12 repelling beads joined by 11 springs into a tree

Classical beads a to l move in three dimensions. Each of the springs ab, bc, bg, bh, bi, bj, bk, bl, cd, cf, de has the energy r²/2, and each of the 66 pairs of beads adds 1/r³, r being their distance. Springs can cross. Enclose the lowest energy E₀.

Bounds are rounded outwards (lower ones down, upper ones up), the best c down, and energies in other dimensions up. Unless stated otherwise, gaps come from the printed bounds, and shares of the gap are rounded so that they add up.

For any w > 0, 1/r³ ≥ m(w) − wr²/2 with m = (5/2)(w/3)^(3/5), and equality at w = 3/r⁵. Giving each pair a weight w leaves Σ m(w) plus a quadratic form in the positions, with the matrix Ω = L − L(w), where L is the springs' graph Laplacian and L(w) that of the weights. So Ω ⪰ 0 proves E₀ ≥ Σ m(w).

Equal weights. The degrees are 1, 8, 3, 2, 1, 1, 1, 1, 1, 1, 1, 1, and det(λ − L) = λ(λ − 1)⁶(λ⁵ − 16λ⁴ + 77λ³ − 136λ² + 79λ − 12). Its lowest nonzero root, 0.2348, must cover the eigenvalue 12w of L(w), so w = 0.01956 (rounded down) and E₀ ≥ 8.05.

Paths. There are 11, 32, 16, 7 pairs at graph distances D = 1, 2, 3, 4. Try w = c/D⁵. By Cauchy–Schwarz a pair's r² is at most D times the sum of r² along a shortest path, so it loads each spring there by c/D⁴, shared equally among such paths. The loads, divided by c, are
bc: 1 + 9/16 + 15/81 + 7/256 = 1.775
ab bg bh bi bj bk bl: 1 + 7/16 + 2/81 + 1/256 = 1.4661
cd: 1 + 3/16 + 9/81 + 7/256 = 1.326
cf: 1 + 2/16 + 8/81 = 1.2238
de: 1 + 1/16 + 2/81 + 7/256 = 1.1145
Loads up to 1 keep Ω ⪰ 0, so c ≈ 0.5634. The unrounded c gives m ≈ 0.9165, 0.1146, 0.0339, 0.0143 and E₀ ≥ 14.39. Testing Ω directly allows c = 0.7083, for 16.51.

Free weights. E is convex in the Gram matrix of the beads, so its minimum in 11 dimensions is easy to find, and its unrounded distances give the best w, here rounded down.
pairs | D | r | w | m | r in 3D
ab bg bh bi bj bk bl | 1 | 1.438 | 0.487 | 0.8398 | 1.47–1.50
bc | 1 | 1.571 | 0.313 | 0.6442 | 1.65
cd | 1 | 1.359 | 0.646 | 0.9950 | 1.37
cf | 1 | 1.328 | 0.725 | 1.0663 | 1.34
de | 1 | 1.278 | 0.879 | 1.1969 | 1.28
ac cg ch ci cj ck cl | 2 | 2.318 | 0.0448 | 0.2006 | 1.90–3.00
ag ah ai aj ak al gh gi gj gk gl hi hj hk hl ij ik il jk jl kl | 2 | 2.159 | 0.064 | 0.2485 | 1.69–2.80
bd | 2 | 2.708 | 0.0205 | 0.1255 | 2.82
bf | 2 | 2.575 | 0.0264 | 0.1461 | 2.68
ce | 2 | 2.636 | 0.0235 | 0.1362 | 2.65
df | 2 | 2.059 | 0.0811 | 0.2865 | 1.98
ad dg dh di dj dk dl | 3 | 3.279 | 0.00791 | 0.0709 | 2.70–4.08
af fg fh fi fj fk fl | 3 | 3.153 | 0.00962 | 0.0797 | 2.49–3.96
be | 3 | 3.933 | 0.00318 | 0.0410 | 4.06
ef | 3 | 3.111 | 0.0102 | 0.0826 | 3.00
ae eg eh ei ej ek el | 4 | 4.405 | 0.0018 | 0.0292 | 3.71–5.25
Ω has the diagonal 0.065, 4.228, 0.979, 0.318, 0.072, 0.09, 0.065, 0.065, 0.065, 0.065, 0.065, 0.065, and exact elimination finds only the positive pivots 0.06, 0.171, 0.301, 0.147, 0.0005, 0.0005, 0.0007, 0.0007, 0.0007, 0.0006, 0.0004. So E₀ ≥ 18.48. Weights of 14 digits (0.01 s) give 18.49, and with the best of 150 descents in 3D,
18.49 ≤ E₀ ≤ 19.46.

Relative to the upper bound, the gap is 59% with equal weights, 26% with paths, 15% with the best c and 5.0% with free weights. The relaxed optimum spans 8 dimensions (numerically), with Σx² = 23.1, 3.68, 2.33, 2.33, 2.33, 2.33, 2.33, 2.33 along its principal axes. The trial has Σx² = 28.4, 8.62, 6.27. Of the gap, from unrounded values, 0.1% is the quadratic form Ω, and the tangents lose 99.9%, led by the rows of ag (70.7%), ac (14.9%) and af (5.8%). The best energies found in 1D (44.93) and in 2D (22.44) obey the same bound.